A two-dimensional exciton on an ionized acceptor in a cavity of radius 0.6: a lower bound from the local energy, built term by term

Particles 1 and 2 move in the xy plane with masses 1 and 1 and charges −1 and 1, around a fixed particle 3 of charge −1. The distances of 1 and 2 from 3 are a and b, and from each other u. Throughout, ∇² stands for Σ∇ᵢ²/mᵢ and ∇f·∇g for Σ∇ᵢf·∇ᵢg/mᵢ, summed over the moving particles. A hard wall confines them to a ≤ 0.6 and b ≤ 0.6. E is the ground-state energy. In units with ħ = 1, in which the Coulomb energy of unit charges at unit distance is 1,
  H = −∇²/2 + V, with V = 1/a − 1/b − 1/u.
A large variational calculation gives E ≈ 10.291 (computed). The task is to prove a lower bound without a basis set.

The configurations are |a − b| ≤ u ≤ a + b, with a ≤ 0.6 and b ≤ 0.6. The cosines of the triangle's angles at 1, 2 and 3 are c₁ = (a² + u² − b²)/(2au), c₂ = (b² + u² − a²)/(2bu) and c = (a² + b² − u²)/(2ab). The lowest state is unique and has no nodes, so it is a function of a, b and u. With Δ = ∇²,
  |∇a|² = 1, |∇b|² = 1, |∇u|² = 2, ∇a·∇b = 0, ∇a·∇u = c₁, ∇b·∇u = c₂, Δa = 1/a, Δb = 1/b, Δu = 2/u.

The local energy of φ = exp(−S) is
  W = Hφ/φ = V + ΔS/2 − |∇S|²/2.
For any state ψ of this form, integration by parts gives ⟨ψ|H − W|ψ⟩ = ∫|∇ψ − ψ∇φ/φ|²/2 ≥ 0, so E ≥ inf W (Barta's inequality). Here S must be finite inside the region. It may have cusps, but no kink across a surface, which would add a delta function to W. W is concave in the coefficients of S, so optimizing them is a convex problem with one constraint for each configuration, and only a few constraints are active. Adding a multiple of f to S changes W at the rate Δf/2 − ∇S·∇f. It can raise the best bound by at most its coefficient times the sum of these rates, weighted by the active constraints' Lagrange multipliers. Limits are for ε → 0⁺. Where W diverges, the constraint is that its leading coefficient is not negative, and the rates are those of that coefficient. The rates use the printed coefficients. Multipliers and optimized values are only computed. The multipliers add up to 1, apart from those where W diverges, and negligible ones are left out. “Proved” means that W ≥ the bound, with its denominators cleared, was verified rigorously for all configurations by Bernstein subdivision. Proved bounds are rounded down, and the gaps and their percentages come from the bounds and E as printed.

Start with S = αa + βb + γu + δ ln(0.36 − a²) + η ln(0.36 − b²), for which
  W = (α + 2)/(2a) + (β − 2)/(2b) + (γ − 1)/u − γ² − 2δ/(0.36 − a²) − 2δa²/(0.36 − a²)² − 2η/(0.36 − b²) − 2ηb²/(0.36 − b²)² − (α − 2δa/(0.36 − a²))²/2 − (β − 2ηb/(0.36 − b²))²/2 − γc₁(α − 2δa/(0.36 − a²)) − γc₂(β − 2ηb/(0.36 − b²)).
With η = −0.5, δ = −1, γ = 1, β = 2 and α = −0.8, E ≥ 5.1 is proved, which leaves a gap of 5.2 to the computed E.
At the optimum, the active constraints are:
  (1) a = 0.255, b = 0.346, u = 0.601 (in line on opposite sides of 3): multiplier 1
  (2) a = 0.6 − ε, b = 0.2 − ε, u = 0.4 (particle 1 at the wall, in line on the same side of 3): ε²W → −δ²/2 − δ/2, multiplier 9.8
  (3) a = 0.2 + ε, b = ε, u = 0.2 (particle 2 at 3, in line on the same side of 3): εW → β/2 − 1, multiplier 5.8
  (4) a = 0.2, b = 0.2, u = ε (particles 1 and 2 together): εW → γ − 1, multiplier 4.6
Constraint (1) lies on b = a + ℓ, u = 2a + ℓ for some ℓ, where
  W = (α + 2)/(2a) + (γ − 1)/(2a + ℓ) − 50η/((3 + 5a + 5ℓ)(3 − 5a − 5ℓ)) − 1250η(a + ℓ)²/((3 + 5a + 5ℓ)²(3 − 5a − 5ℓ)²) − 50δ/(9 − 25a²) − 1250δa²/(9 − 25a²)² + (β − 2)/(2(a + ℓ)) − (α + γ − 50δa/(9 − 25a²))²/2 − (β + γ − 50η(a + ℓ)/((3 + 5a + 5ℓ)(3 − 5a − 5ℓ)))²/2.

Each new term comes from a scan of simple ones, with constants sized from the variational wave function. Every candidate in turn is added, with all the coefficients roughly optimized, and one is picked by how much of the gap it closes, with a penalty for a long Δf. The other candidates shown are sampled afterwards, favouring those that gain, but leaving out any that beat it or nearly tie. Pairs of the candidates shown are tried too, though some may be skipped. A pair is kept only if it looks clearly better than those tried that include the term picked and have no tiny coefficient. The search also tries dropping a term that it added earlier, or changing any constant in it. These tries are reported only when they are adopted.

Round 1. About 190 candidates are tried for a term ζf, including these:
  f = b²/(0.5 + a + u)², Δf = 4/(0.5 + a + u)² − 2b²/(a(0.5 + a + u)³) − 4b²/(u(0.5 + a + u)³) − 8bc₂/(0.5 + a + u)³ + 6b²(3 + 2c₁)/(0.5 + a + u)⁴.
  f = a³, Δf = 9a.
  f = ln(0.5 + b² + u²), Δf = 8(3 + 2a² + 2b²)/(1 + 2b² + 2u²)².
  f = ln(0.05 + b² + u²), Δf = 80(3 + 20a² + 20b²)/(1 + 20b² + 20u²)².
  f = b²/(2 + a + u)², Δf = 4/(2 + a + u)² − 2b²/(a(2 + a + u)³) − 4b²/(u(2 + a + u)³) − 8bc₂/(2 + a + u)³ + 6b²(3 + 2c₁)/(2 + a + u)⁴.
With all the coefficients optimized again:
  f | rates at (1), (2), (3), (4) | weighted sum | best ζ | bound
  b²/(0.5 + a + u)² | −0.16, 0, 0, −0.23 | −1.2 | −1.0 | 5.3
  a³ | 0.77, 0, 0, 0 | 0.77 | 2.2 | 6.4
  ln(0.5 + b² + u²) | −7.4, 0, 0, 0 | −7.4 | −0.44 | 7.2
  ln(0.05 + b² + u²) | −18, 0, 0, 0 | −18 | −0.076 | 6.2
  b²/(2 + a + u)² | −0.12, 0, 0, −0.0075 | −0.15 | −10 | 6.0
Keep ln(0.5 + b² + u²), so that S = αa + βb + γu + δ ln(0.36 − a²) + η ln(0.36 − b²) + ζ ln(0.5 + b² + u²).
With ζ = −0.4, η = −0.86, δ = −1, γ = 1.04, β = 2.04 and α = 0.03, E ≥ 7.1 is proved, which leaves a gap of 3.2.
At the optimum, the active constraints are:
  (1) a = 0.254, b = 0.068, u = 0.322 (in line on opposite sides of 3): multiplier 0.46
  (2) a = 0.246, b = 0.341, u = 0.095 (in line on the same side of 3): multiplier 0.33
  (3) a = 0.31, b = 0.45, u = 0.76 (in line on opposite sides of 3): multiplier 0.13
  (4) a = 0.26, b = 0.2, u = 0.24 (61° apart as seen from 3): multiplier 0.08
  (5) a = 0.6 − ε, b = 0.2 − ε, u = 0.4 (particle 1 at the wall, in line on the same side of 3): ε²W → −δ²/2 − δ/2, multiplier 9.8

Round 2. About 190 candidates are tried for a term κf, including these:
  f = a²/(1 + a), Δf = 4/(1 + a) − 5a/(1 + a)² + 2a²/(1 + a)³.
  f = b²/(0.2 + a + u), Δf = 4/(0.2 + a + u) − b²/(a(0.2 + a + u)²) − 2b²/(u(0.2 + a + u)²) − 4bc₂/(0.2 + a + u)² + 2b²(3 + 2c₁)/(0.2 + a + u)³.
  f = ln(0.3 + a), Δf = 1/(a(0.3 + a)) − 1/(0.3 + a)².
  f = ab/(0.2 + a + b), Δf = a/(b(0.2 + a + b)) + b/(a(0.2 + a + b)) − 3a/(0.2 + a + b)² − 3b/(0.2 + a + b)² + 4ab/(0.2 + a + b)³.
With all the coefficients optimized again:
  f | rates at (1), (2), (3), (4), (5) | weighted sum | best κ | bound
  a²/(1 + a) | 0.36, 0.97, −0.11, 0.36, 0 | 0.50 | 4.0 | 8.8
  b²/(0.2 + a + u) | 1.9, −7.1, −2.3, 1.3, 0 | −1.7 | −0.10 | 7.3
  ln(0.3 + a) | −2.3, 0.66, −3.5, −2.3, 0 | −1.5 | −1.2 | 8.9
  ab/(0.2 + a + b) | 0.92, −0.84, −2.0, −0.92, 0 | −0.19 | no gain (meaning under about 1% of what is left to gain)
Keep ln(0.3 + a), so that S = αa + βb + γu + δ ln(0.36 − a²) + η ln(0.36 − b²) + ζ ln(0.5 + b² + u²) + κ ln(0.3 + a).
With κ = −1.2, ζ = −0.5, η = −0.9, δ = −0.999, γ = 1.1, β = 2.03 and α = 2, E ≥ 8.83 is proved, which leaves a gap of 1.5.
At the optimum, the active constraints are:
  (1) a = 0.186, b = 0.27, u = 0.084 (in line on the same side of 3): multiplier 0.319998
  (2) a = 0.34, b = 0.2, u = 0.26 (50° apart as seen from 3): multiplier 0.29
  (3) a = 0.293, b = 0.043, u = 0.336 (in line on opposite sides of 3): multiplier 0.22
  (4) a = 0.414, b = 0.455, u = 0.869 (in line on opposite sides of 3): multiplier 0.17
  (5) a = 0.5995, b = 0.5695, u = 0.1 (9° apart as seen from 3): multiplier 0.000002
  (6) a = ε, b = 0.2 + ε, u = 0.2 (particle 1 at 3, in line on the same side of 3): εW → α/2 + 5κ/3 + 1, multiplier 1.1

Round 3. About 190 candidates are tried for a term νf, including these:
  f = u²/(2 + a + b)², Δf = 8/(2 + a + b)² − 2u²/(a(2 + a + b)³) − 2u²/(b(2 + a + b)³) − 8u(c₁ + c₂)/(2 + a + b)³ + 12u²/(2 + a + b)⁴.
  f = bu/(0.5 + b + u), Δf = 2b/(u(0.5 + b + u)) + u/(b(0.5 + b + u)) + 2c₂/(0.5 + b + u) − 2b(3 + c₂)/(0.5 + b + u)² − u(3 + 2c₂)/(0.5 + b + u)² + 2bu(3 + 2c₂)/(0.5 + b + u)³.
  f = b⁴, Δf = 16b².
  f = au, Δf = 2a/u + u/a + 2c₁.
  f = a/(0.2 + b + u), Δf = 1/(a(0.2 + b + u)) − a/(b(0.2 + b + u)²) − 2a/(u(0.2 + b + u)²) − 2c₁/(0.2 + b + u)² + 2a(3 + 2c₂)/(0.2 + b + u)³.
  f = ab/(2 + a + b), Δf = a/(b(2 + a + b)) + b/(a(2 + a + b)) − 3a/(2 + a + b)² − 3b/(2 + a + b)² + 4ab/(2 + a + b)³.
  f = (a² − b²)², Δf = 8a² + 8b².
With all the coefficients optimized again:
  f | rates at (1), (2), (3), (4), (5), (6) | weighted sum | best ν | bound
  u²/(2 + a + b)² | 0.54, 0.32, −0.26, −1.8, −13, −0.0038 | −0.10 | −0.69 | 8.90
  bu/(0.5 + b + u) | 2.0, −0.59, 3.4, −3.9, −330, 0 | 0.55 | 0.060 | 8.89
  b⁴ | 0.25, 0.23, 0.014, −1.2, −19, 0 | −0.054 | no gain
  au | 0.63, 0.42, −0.031, −7.3, −640, 0.1 | −0.82 | −0.13 | 8.90
  a/(0.2 + b + u) | 11, −1.6, −2.8, 0.76, −1700, 0.83 | 3.5 | 0.067 | 8.98
  ab/(2 + a + b) | 0.074, −0.24, 1.0, −1.4, −300, 0.045 | −0.015 | no gain
  (a² − b²)² | 0.25, 0.44, 0.13, 1.3, −160, 0 | 0.46 | 0.47 | 9.01
Keep (a² − b²)², so that S = αa + βb + γu + δ ln(0.36 − a²) + η ln(0.36 − b²) + ζ ln(0.5 + b² + u²) + κ ln(0.3 + a) + ν(a² − b²)².
With ν = 0.5, κ = −1.2, ζ = −0.46, η = −0.87, δ = −0.99, γ = 1.09, β = 2.057 and α = 2.02, E ≥ 8.96 is proved, which leaves a gap of 1.3.
At the optimum, the active constraints are:
  (1) a = 0.182, b = 0.277, u = 0.095 (in line on the same side of 3): multiplier 0.4396
  (2) a = 0.321, b = 0.056, u = 0.377 (in line on opposite sides of 3): multiplier 0.32
  (3) a = 0.474, b = 0.219, u = 0.255 (in line on the same side of 3): multiplier 0.12
  (4) a = 0.364, b = 0.473, u = 0.837 (in line on opposite sides of 3): multiplier 0.12
  (5) a = 0.59, b = 0.39, u = 0.2 (in line on the same side of 3): multiplier 0.0004
  (6) a = ε, b = 0.2 + ε, u = 0.2 (particle 1 at 3, in line on the same side of 3): εW → α/2 + 5κ/3 + 1, multiplier 0.74

Round 4. About 190 candidates are tried for a term τf, including these:
  f = ln(2 + a + b + u), Δf = 1/(a(2 + a + b + u)) + 1/(b(2 + a + b + u)) + 2/(u(2 + a + b + u)) − 2(2 + c₁ + c₂)/(2 + a + b + u)².
  f = u²/(0.2 + a + b), Δf = 8/(0.2 + a + b) − u²/(a(0.2 + a + b)²) − u²/(b(0.2 + a + b)²) − 4u(c₁ + c₂)/(0.2 + a + b)² + 4u²/(0.2 + a + b)³.
  f = ab/(a + b + u), Δf = (a⁴ − 2a³b + a³u − 2ab³ + b⁴ + b³u)/(abu(a + b + u)²).
  f = (u − a)²/(0.2 + b), Δf = −2(u − a)/(a(0.2 + b)) + 4(u − a)/(u(0.2 + b)) + 2(3 − 2c₁)/(0.2 + b) − (u − a)²/(b(0.2 + b)²) − 4c₂(u − a)/(0.2 + b)² + 2(u − a)²/(0.2 + b)³.
  f = u(a − b)/(0.2 + a + b).
  f = a/(0.2 + b + u).
  f = (b − u)²/(0.1 + a)², Δf = 2(b − u)/(b(0.1 + a)²) − 4(b − u)/(u(0.1 + a)²) + 2(3 − 2c₂)/(0.1 + a)² − 2(b − u)²/(a(0.1 + a)³) + 8c₁(b − u)/(0.1 + a)³ + 6(b − u)²/(0.1 + a)⁴.
With all the coefficients optimized again:
  f | rates at (1), (2), (3), (4), (5), (6) | weighted sum | best τ | bound
  ln(2 + a + b + u) | 2.24, −0.0916, −3.38, −6.00, −60.8, 0.208 | −0.041 | no gain
  u²/(0.2 + a + b) | 4.8, −5.8, 1.7, −11, −26, −0.13 | −0.97 | −0.065 | 9.05
  ab/(a + b + u) | −0.35, 1.5, −0.54, −1.3, −2.2, 0.25 | 0.29 | 0.16 | 9.03
  (u − a)²/(0.2 + b) | 10, 1.3, −4.7, −8.3, −9.2, −0.5 | 2.9 | 0.045 | 9.08
  u(a − b)/(0.2 + a + b) | −3.1, −8.5, 0.28, 4.3, −27, 0.38 | −3.3 | −0.074 | 9.17
  a/(0.2 + b + u) | 11, −0.99, −9.2, 1.4, −37, 0.83 | 4.2 | 0.068 | 9.21
  (b − u)²/(0.1 + a)² | −52, −31, 14, −7.3, 110, 0 | −32 | −0.013 | 9.36
Keep (b − u)²/(0.1 + a)², so that S = αa + βb + γu + δ ln(0.36 − a²) + η ln(0.36 − b²) + ζ ln(0.5 + b² + u²) + κ ln(0.3 + a) + ν(a² − b²)² + τ(b − u)²/(0.1 + a)².
With τ = −0.013, ν = 0.7, κ = −1.15, ζ = −0.36, η = −0.84, δ = −0.999, γ = 1, β = 2 and α = 1.84, E ≥ 9.33 is proved, which leaves a gap of 0.96.
The search went further, but those steps are left out, as each gained little or was not proved.

In all, S = 1.84a + 2b + u − 0.999 ln(0.36 − a²) − 0.84 ln(0.36 − b²) − 0.36 ln(0.5 + b² + u²) − 1.15 ln(0.3 + a) + 0.7(a² − b²)² − 0.013(b − u)²/(0.1 + a)²
gives E ≥ 9.33. The gap is 19% of the first one. Optimized, all the terms give 9.36, and leaving out one that was added earlier would give:
  without ln(0.5 + b² + u²): 7.2
  without ln(0.3 + a): 7.6
  without (a² − b²)²: 9.01